Turning an unconverged T2′ solve into a rigorous bound

Example 1: the molecule CH₃NS₂ (SMILES CSN=S), in the valence orbitals of 6-31G

The molecule CH₃NS₂ (SMILES CSN=S, with its heavy atoms numbered from the left). Its nuclei are fixed at these points, in Å:
C −1.123 −1.456 0
S2 0.655 −1.046 0
N 0.809 0.546 0
S4 −0.315 1.638 0
H5 −1.347 −2.03 −0.892
H6 −1.664 −0.51 0
H7 −1.347 −2.03 0.892
We keep 24 electrons in 19 localized RHF/6-31G valence orbitals, freeze 24 core electrons and leave out everything beyond the span of the intrinsic atomic orbitals (built on a minimal ANO-RCC basis). Filled in Hartree–Fock: 1 = σ(C–S2), 2 = σ(C–H5), 3 = σ(C–H6), 4 = σ(C–H7), 5 = sp(S2), 6 = pz(S2), 7 = σ(S2–N), 8 = sp(N), 9 = σ(N–S4), 10 = πz(N–S4), 11 = s(S4), 12 = p(S4). Empty: 13 = σ*(C–S2), 14 = σ*(C–H5), 15 = σ*(C–H6), 16 = σ*(C–H7), 17 = σ*(S2–N), 18 = πz*(S2–N–S4), 19 = σ*(N–S4).

H is the Hamiltonian in these orbitals, defined by its integrals rounded to doubles, and E₀ is its lowest singlet energy, in this finite basis and not the continuum. Energies are in millihartree, measured from the Hartree–Fock energy, rounded to −888.85122 hartree. Hartree–Fock means the solution that our iterations reach, which need not be the lowest. Bounds are proved, rounding errors included, and other numbers are only computed. The bounds are rounded outwards, and the windows between them come from the printed numbers. A solve can stop short of its optimum, usually by under 0.1 millihartree, so two solves of the same program can differ slightly.

A lower bound L comes from a semidefinite program that writes H − L as a sum of squares, plus terms that vanish at this electron number and spin. The P, Q and G conditions supply the squares O†O in which O is a sum of terms a_p a_q (P), of terms a†_p a†_q (Q), or of terms a†_p a_q and a constant (G). The T2′ condition supplies (C + u)†(C + u) + (C + v)(C + v)†, whose three-body parts cancel. Here C is a sum of cubic terms a†_p a_q a_r, and u and v are sums of single annihilators. We use the doublet part of T2′, in which C has spin ½ and is a sum of terms E_pq a_r, where E_pq = a†_p↑ a_q↑ + a†_p↓ a_q↓. The dual program minimizes the energy over one- and two-electron density matrices that give the vanishing terms a zero mean and no allowed square a negative one. No real state need have these relaxed density matrices.

An upper bound comes from a trial state, for which we try two or more choices of orbitals and starting point, suggested by a rough solve with T2′, and keep the most promising. Apart from the bound, we compute the state's second-order perturbation correction, from a random sample of its terms if there are too many to sum.

A selected-CI trial state of about 1 million determinants in localized orbitals gives E₀ ≤ −205.9, and second-order perturbation theory would lower its energy by 0.21. P, Q and G give E₀ ≥ −263.1, so the window between the bounds is 57.2 wide.

An iterative solver never satisfies the identity exactly. Any coefficients prove some bound. Subtract the Q, G and T2′ squares and the vanishing terms from H, choosing the latter so that no one-electron part is left. What remains is a constant c plus a sum over pairs of electrons of one two-electron operator K, which in an exact certificate would be the Gram matrix of the P squares. Each pair contributes at least K's lowest eigenvalue λ for its spin. A singlet of N = 24 electrons has N(N + 2)/8 = 78 singlet pairs and 3N(N − 2)/8 = 198 triplet pairs. So E₀ ≥ c + 78 λ(singlet) + 198 λ(triplet). In the tables we round c and each λ down, and work out that bound from them.

We add T2′, and solve with an augmented Lagrangian method that works on the squares' coefficients directly. It penalizes the identity's squared error, its Lagrange multipliers are the density matrices, and each step is one quasi-Newton update. We stop after various numbers of steps. The energy of the density matrices is no bound, as they aren't yet feasible or optimal.
steps | energy of the density matrices | c | λ(singlet) | λ(triplet) | E₀ ≥
20 | −195.8 | −883.50 | −48.6 | −20.4 | −8713.5
45 | −206.3 | −303.97 | −17.1 | −3.51 | −2332.8
75 | −207.8 | −221.54 | −3.90 | −1.15 | −753.5
115 | −206.8 | −214.71 | −2.22 | −0.579 | −502.6
165 | −207.6 | −212.80 | −2.07 | −0.429 | −459.3
225 | −208.7 | −209.11 | −0.927 | −0.262 | −333.3
380 | −208.4 | −208.72 | −0.264 | −0.0970 | −248.6

Look at step 115, where the eigenvalues cost about 78·2.22 + 198·0.579 = 287.8. That assumes that every pair sits in K's lowest eigenvector. Here are its three lowest for each spin, with their largest components on pairs of orbitals, and the number of pairs that the trial state has in each.
spin | eigenvalue | largest components | pairs in the trial state
singlet | −2.22 | 0.61 (18,12) − 0.53 (12,10) + 0.31 (10,8) | 0.60
singlet | −1.81 | 0.69 (11,6) − 0.26 (11,4) − 0.22 (9,6) | 0.91
singlet | −1.49 | 0.72 (18,6) + 0.41 (18,18) − 0.24 (6,6) | 0.30
triplet | −0.579 | 0.59 (12,11) − 0.45 (11,5) + 0.36 (11,1) | 2.75
triplet | −0.500 | 0.40 (8,6) + 0.31 (17,6) − 0.31 (3,2) | 1.14
triplet | −0.488 | 0.65 (14,4) − 0.44 (16,2) + 0.18 (3,2) | 0.43

One remedy bounds the remainder with P, Q and G in place of P alone. We hold that step's T2′ squares fixed, multiply their sum by a factor θ, and solve the cheaper program for the other squares. Taking θ below 1 leaves a share of H to absorb the error. For an exact certificate it would cost at most (1 − θ) times the gain of T2′ over P, Q and G.
θ | E₀ ≥ | window
1 | −225.5 | 19.6
0.99 | −212.9 | 7.0
0.98 | −211.0 | 5.1
0.95 | −211.1 | 5.2
0.9 | −213.3 | 7.4

Another remedy repairs the identity. From step 115 we stop optimizing the bound, and only minimize the identity's squared error over the coefficients of all the squares.
repair steps | c | λ(singlet) | λ(triplet) | E₀ ≥
2 | −212.75 | −0.995 | −0.288 | −347.4
5 | −212.11 | −0.375 | −0.163 | −273.7
10 | −209.07 | −0.139 | −0.0462 | −229.1
20 | −208.72 | −0.0069 | −0.0033 | −210.0
40 | −208.70 | −0.0001 | −0.0001 | −208.8
80 | −208.70 | −0.0001 | −0.0001 | −208.8

Such a direct repair can cost the bound more than it needs to. A gradual one first goes on optimizing with the density matrices held fixed, while it raises the penalty on the error in three stages of 40 steps. Here are both, from each stop. From the 30th repair step on we check the bound now and then, until the error is negligible or we reach 300 steps, and give the best.
steps | E₀ ≥, after a direct repair | after a gradual one
20 | −247.7 | −210.1
45 | −214.1 | −209.1
75 | −209.1 | −208.8
115 | −208.7 | −208.6
165 | −208.6 | −208.6
225 | −208.5 | −208.5
380 | −208.5 | −208.5
A converged solve gives E₀ ≥ −208.5, a window of 2.6.

Example 2: the cation CH₆NS⁺ (SMILES CS[NH3+]), in 6-31G

The definitions and methods carry over from above, with every symbol now referring to this example.

The cation CH₆NS⁺ (SMILES CS[NH3+]). Its nuclei are fixed at these points, in Å:
C 0.577 −1.376 0
S −0.678 −0.097 0
N 0.444 1.393 0
H4 1.181 −1.338 −0.902
H5 0.01 −2.306 0
H6 1.181 −1.338 0.902
H7 1.034 1.413 −0.841
H8 −0.166 2.22 0
H9 1.034 1.413 0.841
We keep 20 electrons in 36 localized RHF/6-31G orbitals, and freeze 14 core electrons. Filled in Hartree–Fock: 1 = σ(C–S), 2 = σ(C–H4), 3 = σ(C–H5), 4 = σ(C–H6), 5 = s(S), 6 = pz(S), 7 = σ(S–N), 8 = σ(N–H7), 9 = σ(N–H8), 10 = σ(N–H9). Empty: 11 = σ*(C–S), 12 = σ*(C–H4), 13 = σ*(C–H5), 14 = σ*(C–H6), 15 = σ*(S–N), 16 = σ*(N–H7), 17 = σ*(N–H8), 18 = σ*(N–H9). Outer (empty, and beyond the valence shells): 19–22 = s, px, py, pz on C; 23–26 = s, px, py, pz on S; 27–30 = s, px, py, pz on N; 31 = s on H4; 32 = s on H5; 33 = s on H6; 34 = s on H7; 35 = s on H8; 36 = s on H9.

Energies are in millihartree, measured from the Hartree–Fock energy, rounded to −492.98511 hartree.

A selected-CI trial state of about 500,000 determinants in localized orbitals gives E₀ ≤ −293.8, and second-order perturbation theory would lower its energy by 6.5. P, Q and G give E₀ ≥ −393.1, so the window between the bounds is 99.3 wide.

A singlet of N = 20 electrons has N(N + 2)/8 = 55 singlet pairs and 3N(N − 2)/8 = 135 triplet pairs. So E₀ ≥ c + 55 λ(singlet) + 135 λ(triplet).

We add T2′, and solve with an augmented Lagrangian method that works on the squares' coefficients directly. We stop after various numbers of steps.
steps | energy of the density matrices | c | λ(singlet) | λ(triplet) | E₀ ≥
20 | −310.9 | −1067.14 | −37.4 | −11.8 | −4717.2
45 | −308.5 | −393.19 | −10.4 | −2.27 | −1271.7
75 | −303.8 | −311.85 | −2.74 | −1.19 | −623.2
115 | −304.3 | −303.76 | −2.25 | −0.652 | −515.6
165 | −303.6 | −296.52 | −3.13 | −0.480 | −533.5
225 | −303.4 | −294.71 | −1.15 | −0.484 | −423.3
380 | −303.6 | −303.11 | −0.605 | −0.0357 | −341.3

Look at step 115, where the eigenvalues cost about 55·2.25 + 135·0.652 = 211.8.
spin | eigenvalue | largest components | pairs in the trial state
singlet | −2.25 | 0.33 (35,34) + 0.26 (36,35) − 0.26 (35,29) | 0.000
singlet | −1.83 | 0.21 (33,14) + 0.18 (32,13) + 0.18 (31,12) | 0.001
singlet | −1.56 | 0.20 (32,27) − 0.17 (33,31) + 0.16 (31,27) | 0.001
triplet | −0.652 | 0.93 (17,9) + 0.14 (35,9) + 0.11 (28,9) | 0.010
triplet | −0.542 | 0.62 (15,11) + 0.42 (15,1) − 0.35 (15,5) | 0.079
triplet | −0.477 | 0.58 (17,8) − 0.29 (17,10) + 0.25 (15,4) | 0.11

One remedy bounds the remainder with P, Q and G in place of P alone.
θ | E₀ ≥ | window
1 | −323.0 | 29.2
0.995 | −305.5 | 11.7
0.95 | −307.1 | 13.3
0.9 | −310.9 | 17.1
0.8 | −319.1 | 25.3

Another remedy repairs the identity. From step 115 we stop optimizing the bound, and only minimize the identity's squared error over the coefficients of all the squares.
repair steps | c | λ(singlet) | λ(triplet) | E₀ ≥
2 | −303.39 | −1.34 | −0.367 | −426.7
5 | −305.35 | −0.256 | −0.0851 | −331.0
10 | −304.07 | −0.0401 | −0.0152 | −308.4
20 | −303.69 | −0.0019 | −0.0005 | −303.9
40 | −303.69 | −0.0001 | −0.0001 | −303.8

steps | E₀ ≥, after a direct repair | after a gradual one
20 | −341.2 | −307.6
45 | −306.4 | −304.5
75 | −304.3 | −303.9
115 | −303.7 | −303.6
165 | −303.6 | −303.5
225 | −303.5 | −303.5
380 | −303.4 | −303.4
A converged solve gives E₀ ≥ −303.4, a window of 9.6.

Example 3: the molecule C₃H₅N (SMILES CC#CN), in the valence orbitals of 6-31G

The definitions and methods carry over from above, with every symbol now referring to this example.

The molecule C₃H₅N (SMILES CC#CN, with its heavy atoms numbered from the left). Its nuclei are fixed at these points, in Å:
C1 2.01 −0.004 0
C2 0.56 −0.013 0
C3 −0.639 0.004 0
N −1.989 0.093 0
H5 2.402 −1.022 0
H6 2.378 0.515 −0.885
H7 2.378 0.515 0.885
H8 −2.411 −0.29 −0.838
H9 −2.411 −0.29 0.838
We keep 22 electrons in 21 localized RHF/6-31G valence orbitals, freeze 8 core electrons and leave out everything beyond the span of the intrinsic atomic orbitals (built on a minimal ANO-RCC basis). Filled in Hartree–Fock: 1 = σ(C1–C2), 2 = σ(C1–H5), 3 = σ(C1–H6), 4 = σ(C1–H7), 5 = σ(C2–C3), 6 = πz(C2–C3), 7 = π(C2–C3), 8 = σ(C3–N), 9 = sp(N), 10 = σ(N–H8), 11 = σ(N–H9). Empty: 12 = σ*(C1–C2), 13 = σ*(C1–H5), 14 = σ*(C1–H6), 15 = σ*(C1–H7), 16 = σ*(C2–C3), 17 = πz*(C2–C3), 18 = π*(C2–C3), 19 = σ*(C3–N), 20 = σ*(N–H8), 21 = σ*(N–H9).

Energies are in millihartree, measured from the Hartree–Fock energy, rounded to −170.82245 hartree.

A selected-CI trial state of about 1 million determinants in localized orbitals gives E₀ ≤ −267.3, and second-order perturbation theory would lower its energy by 0.51. P, Q and G give E₀ ≥ −350.7, so the window between the bounds is 83.4 wide.

A singlet of N = 22 electrons has N(N + 2)/8 = 66 singlet pairs and 3N(N − 2)/8 = 165 triplet pairs. So E₀ ≥ c + 66 λ(singlet) + 165 λ(triplet).

We add T2′, and solve with an augmented Lagrangian method that works on the squares' coefficients directly. We stop after various numbers of steps.
steps | energy of the density matrices | c | λ(singlet) | λ(triplet) | E₀ ≥
20 | −258.3 | −1087.67 | −30.7 | −29.3 | −7948.4
45 | −275.6 | −376.52 | −9.88 | −4.07 | −1700.2
75 | −274.3 | −264.23 | −2.19 | −0.999 | −573.7
115 | −271.3 | −271.39 | −1.23 | −0.534 | −440.7
165 | −271.0 | −269.60 | −0.516 | −0.252 | −345.3
225 | −270.5 | −269.65 | −0.262 | −0.164 | −314.1
380 | −270.3 | −270.54 | −0.0422 | −0.0162 | −276.0

Look at step 165, where the eigenvalues cost about 66·0.516 + 165·0.252 = 75.6.
spin | eigenvalue | largest components | pairs in the trial state
singlet | −0.516 | 0.45 (12,10) + 0.45 (20,12) + 0.43 (12,11) | 0.057
singlet | −0.495 | 0.42 (9,2) + 0.31 (9,4) − 0.29 (9,1) | 0.50
singlet | −0.434 | 0.35 (21,12) + 0.34 (12,11) − 0.32 (20,12) | 0.21
triplet | −0.252 | 0.37 (11,5) + 0.34 (10,5) − 0.33 (9,5) | 1.62
triplet | −0.238 | 0.47 (11,5) − 0.38 (16,11) − 0.38 (10,5) | 1.32
triplet | −0.232 | 0.66 (12,9) − 0.32 (9,1) + 0.31 (12,11) | 0.75

One remedy bounds the remainder with P, Q and G in place of P alone.
θ | E₀ ≥ | window
1 | −277.5 | 10.2
0.995 | −270.8 | 3.5
0.99 | −271.0 | 3.7
0.98 | −271.5 | 4.2
0.95 | −273.2 | 5.9

Another remedy repairs the identity. From step 165 we stop optimizing the bound, and only minimize the identity's squared error over the coefficients of all the squares.
repair steps | c | λ(singlet) | λ(triplet) | E₀ ≥
2 | −271.20 | −0.244 | −0.105 | −304.7
5 | −270.70 | −0.0342 | −0.0209 | −276.5
10 | −270.42 | −0.0038 | −0.0024 | −271.1
20 | −270.41 | −0.0001 | −0.0001 | −270.5
40 | −270.41 | −0.0001 | −0.0001 | −270.5

steps | E₀ ≥, after a direct repair | after a gradual one
20 | −294.7 | −271.5
45 | −272.0 | −270.9
75 | −270.8 | −270.6
115 | −270.5 | −270.5
165 | −270.5 | −270.4
225 | −270.4 | −270.4
380 | −270.4 | −270.4
A converged solve gives E₀ ≥ −270.4, a window of 3.1.

Example 4: dimethyl sulfone with its C1–S and S–C3 bonds stretched to 3.10 Å, in the valence orbitals of 6-31G

The definitions and methods carry over from above, with every symbol now referring to this example.

Dimethyl sulfone (C₂H₆O₂S, SMILES CS(C)(=O)=O, with its heavy atoms numbered from the left), with its C1–S and S–C3 bonds stretched from 1.81 to 3.10 Å. Its nuclei are fixed at these points, in Å:
C1 −2.43 0 −1.444
S 0 0 0.481
C3 2.43 0 −1.444
O4 0 1.231 1.219
O5 0 −1.231 1.219
H6 −2.386 0.896 −2.049
H7 −2.386 −0.896 −2.049
H8 −3.328 0 −0.838
H9 2.386 −0.896 −2.049
H10 3.328 0 −0.838
H11 2.386 0.896 −2.049
We keep 32 electrons in 26 localized RHF/6-31G valence orbitals, freeze 18 core electrons and leave out everything beyond the span of the intrinsic atomic orbitals (built on a minimal ANO-RCC basis). Filled in Hartree–Fock: 1 = σ(C1–S–C3), 2 = σ(C1–H6), 3 = σ(C1–H7), 4 = σ(C1–H8), 5 = sp(S), 6 = σ(S–O4), 7 = σ(S–O5), 8 = σ(C3–H9), 9 = σ(C3–H10), 10 = σ(C3–H11), 11 = s(O4), 12 = p(O4), 13 = px(O4), 14 = s(O5), 15 = p(O5), 16 = px(O5). Empty: 17 = σ*(C1–S), 18 = σ*(C1–H6), 19 = σ*(C1–H7), 20 = σ*(C1–H8), 21 = σ*(S–C3), 22 = σ*(S–O4), 23 = σ*(S–O5), 24 = σ*(C3–H9), 25 = σ*(C3–H10), 26 = σ*(C3–H11).

Energies are in millihartree, measured from the Hartree–Fock energy, rounded to −625.81783 hartree.

A selected-CI trial state of about 500,000 determinants in natural orbitals gives E₀ ≤ −402.8, and second-order perturbation theory would lower its energy by 3.6. P, Q and G give E₀ ≥ −479.0, so the window between the bounds is 76.2 wide.

A singlet of N = 32 electrons has N(N + 2)/8 = 136 singlet pairs and 3N(N − 2)/8 = 360 triplet pairs. So E₀ ≥ c + 136 λ(singlet) + 360 λ(triplet).

We add T2′, and solve with an augmented Lagrangian method that works on the squares' coefficients directly. We stop after various numbers of steps.
steps | energy of the density matrices | c | λ(singlet) | λ(triplet) | E₀ ≥
20 | −308.4 | −1508.73 | −62.0 | −22.4 | −18004.8
45 | −349.4 | −643.55 | −27.8 | −5.87 | −6537.6
75 | −392.9 | −463.05 | −10.5 | −1.92 | −2582.3
115 | −410.7 | −410.27 | −3.33 | −0.794 | −1149.0
165 | −415.4 | −408.70 | −1.29 | −0.512 | −768.5
225 | −404.8 | −410.34 | −2.18 | −0.233 | −790.7
380 | −407.1 | −411.11 | −1.01 | −0.177 | −612.2
620 | −410.9 | −409.51 | −0.574 | −0.203 | −560.7
860 | −409.7 | −410.66 | −0.292 | −0.111 | −490.4

Look at step 75, where the eigenvalues cost about 136·10.5 + 360·1.92 = 2119.2.
spin | eigenvalue | largest components | pairs in the trial state
singlet | −10.5 | 0.55 (21,17) + 0.37 (1,1) + 0.30 (17,1) | 0.77
singlet | −6.26 | 0.37 (16,13) + 0.25 (13,1) + 0.25 (16,1) | 0.57
singlet | −4.56 | 0.43 (21,8) + 0.38 (21,9) + 0.36 (21,10) | 0.33
triplet | −1.92 | 0.62 (21,9) − 0.38 (21,8) − 0.36 (21,10) | 1.06
triplet | −1.89 | 0.62 (21,10) − 0.54 (21,8) − 0.31 (17,10) | 1.07
triplet | −1.81 | 0.55 (21,17) + 0.34 (21,9) + 0.24 (21,8) | 0.69

One remedy bounds the remainder with P, Q and G in place of P alone.
θ | E₀ ≥ | window
1 | −525.6 | 122.8
0.995 | −507.2 | 104.4
0.99 | −498.5 | 95.7
0.98 | −489.4 | 86.6
0.95 | −476.0 | 73.2

Another remedy repairs the identity. From step 75 we stop optimizing the bound, and only minimize the identity's squared error over the coefficients of all the squares.
repair steps | c | λ(singlet) | λ(triplet) | E₀ ≥
2 | −433.12 | −9.94 | −2.34 | −2627.4
5 | −434.01 | −8.37 | −1.39 | −2072.8
10 | −443.36 | −1.23 | −0.663 | −849.4
20 | −438.38 | −0.116 | −0.0587 | −475.3
40 | −438.10 | −0.0016 | −0.0004 | −438.5
80 | −438.10 | −0.0001 | −0.0001 | −438.2

steps | E₀ ≥, after a direct repair | after a gradual one
20 | −644.2 | −417.4
45 | −500.2 | −414.0
75 | −438.1 | −412.9
115 | −412.6 | −411.5
165 | −411.2 | −411.0
225 | −410.8 | −410.6
380 | −410.3 | −410.2
620 | −410.1 | −410.0
860 | −410.0 | −410.0
A converged solve gives E₀ ≥ −410.0, a window of 7.2.

Example 5: ethenethiol with its C2–S bond stretched to 2.50 Å, in 6-31G

The definitions and methods carry over from above, with every symbol now referring to this example.

Ethenethiol (C₂H₄S, SMILES C=CS, with its heavy atoms numbered from the left), with its C2–S bond stretched from 1.75 to 2.50 Å. Its nuclei are fixed at these points, in Å:
C1 0.149 −2.023 0
C2 −0.633 −0.958 0
S 0.138 1.42 0
H4 1.224 −1.948 0
H5 −0.268 −3.015 0
H6 −1.709 −1.02 0
H7 1.444 1.154 0
We keep 18 electrons in 32 localized RHF/6-31G orbitals, and freeze 14 core electrons. Filled in Hartree–Fock: 1 = σ(C1–C2), 2 = πz(C1–C2), 3 = σ(C1–H4), 4 = σ(C1–H5), 5 = σ(C2–S), 6 = σ(C2–H6), 7 = s(S), 8 = pz(S), 9 = σ(S–H7). Empty: 10 = σ*(C1–C2), 11 = πz*(C1–C2), 12 = σ*(C1–H4), 13 = σ*(C1–H5), 14 = σ*(C2–S), 15 = σ*(C2–H6), 16 = σ*(S–H7). Outer (empty, and beyond the valence shells): 17–20 = s, px, py, pz on C1; 21–24 = s, px, py, pz on C2; 25–28 = s, px, py, pz on S; 29 = s on H4; 30 = s on H5; 31 = s on H6; 32 = s on H7.

Energies are in millihartree, measured from the Hartree–Fock energy, rounded to −475.39832 hartree.

A selected-CI trial state of about 1 million determinants in localized orbitals gives E₀ ≤ −294.4, and second-order perturbation theory would lower its energy by 3.3. P, Q and G give E₀ ≥ −385.0, so the window between the bounds is 90.6 wide.

A singlet of N = 18 electrons has N(N + 2)/8 = 45 singlet pairs and 3N(N − 2)/8 = 108 triplet pairs. So E₀ ≥ c + 45 λ(singlet) + 108 λ(triplet).

We add T2′, and solve with an augmented Lagrangian method that works on the squares' coefficients directly. We stop after various numbers of steps.
steps | energy of the density matrices | c | λ(singlet) | λ(triplet) | E₀ ≥
20 | −276.4 | −1172.67 | −45.6 | −20.0 | −5384.7
45 | −295.1 | −479.19 | −22.0 | −4.64 | −1970.4
75 | −303.3 | −323.41 | −6.94 | −1.69 | −818.3
115 | −303.4 | −300.51 | −3.67 | −1.36 | −612.6
165 | −301.7 | −295.33 | −1.66 | −1.11 | −490.0
225 | −299.3 | −306.59 | −1.97 | −0.533 | −452.9
380 | −300.9 | −300.60 | −0.308 | −0.0544 | −320.4
620 | −301.3 | −301.07 | −0.935 | −0.0797 | −351.8

Look at step 165, where the eigenvalues cost about 45·1.66 + 108·1.11 = 194.6.
spin | eigenvalue | largest components | pairs in the trial state
singlet | −1.66 | 0.93 (8,8) + 0.24 (28,8) + 0.09 (11,8) | 0.89
singlet | −1.49 | 0.32 (23,19) − 0.30 (30,12) + 0.19 (23,16) | 0.001
singlet | −1.41 | 0.23 (19,15) + 0.23 (18,16) − 0.21 (30,10) | 0.008
triplet | −1.11 | 0.58 (29,8) + 0.53 (17,8) − 0.37 (13,8) | 0.077
triplet | −0.906 | 0.88 (20,8) − 0.17 (11,8) − 0.15 (12,7) | 0.060
triplet | −0.843 | 0.50 (29,8) + 0.39 (19,8) + 0.31 (18,8) | 0.18

One remedy bounds the remainder with P, Q and G in place of P alone.
θ | E₀ ≥ | window
1 | −315.3 | 20.9
0.98 | −302.9 | 8.5
0.95 | −304.7 | 10.3
0.9 | −308.3 | 13.9
0.8 | −315.9 | 21.5

Another remedy repairs the identity. From step 165 we stop optimizing the bound, and only minimize the identity's squared error over the coefficients of all the squares.
repair steps | c | λ(singlet) | λ(triplet) | E₀ ≥
2 | −296.34 | −1.10 | −0.352 | −383.9
5 | −299.58 | −0.789 | −0.161 | −352.5
10 | −301.54 | −0.193 | −0.0414 | −314.7
20 | −301.50 | −0.0127 | −0.0031 | −302.5
40 | −301.46 | −0.0001 | −0.0001 | −301.5

steps | E₀ ≥, after a direct repair | after a gradual one
20 | −383.5 | −304.8
45 | −311.7 | −302.4
75 | −302.9 | −301.9
115 | −301.9 | −301.6
165 | −301.5 | −301.4
225 | −301.3 | −301.3
380 | −301.2 | −301.2
620 | −301.2 | −301.2
A converged solve gives E₀ ≥ −301.2, a window of 6.8.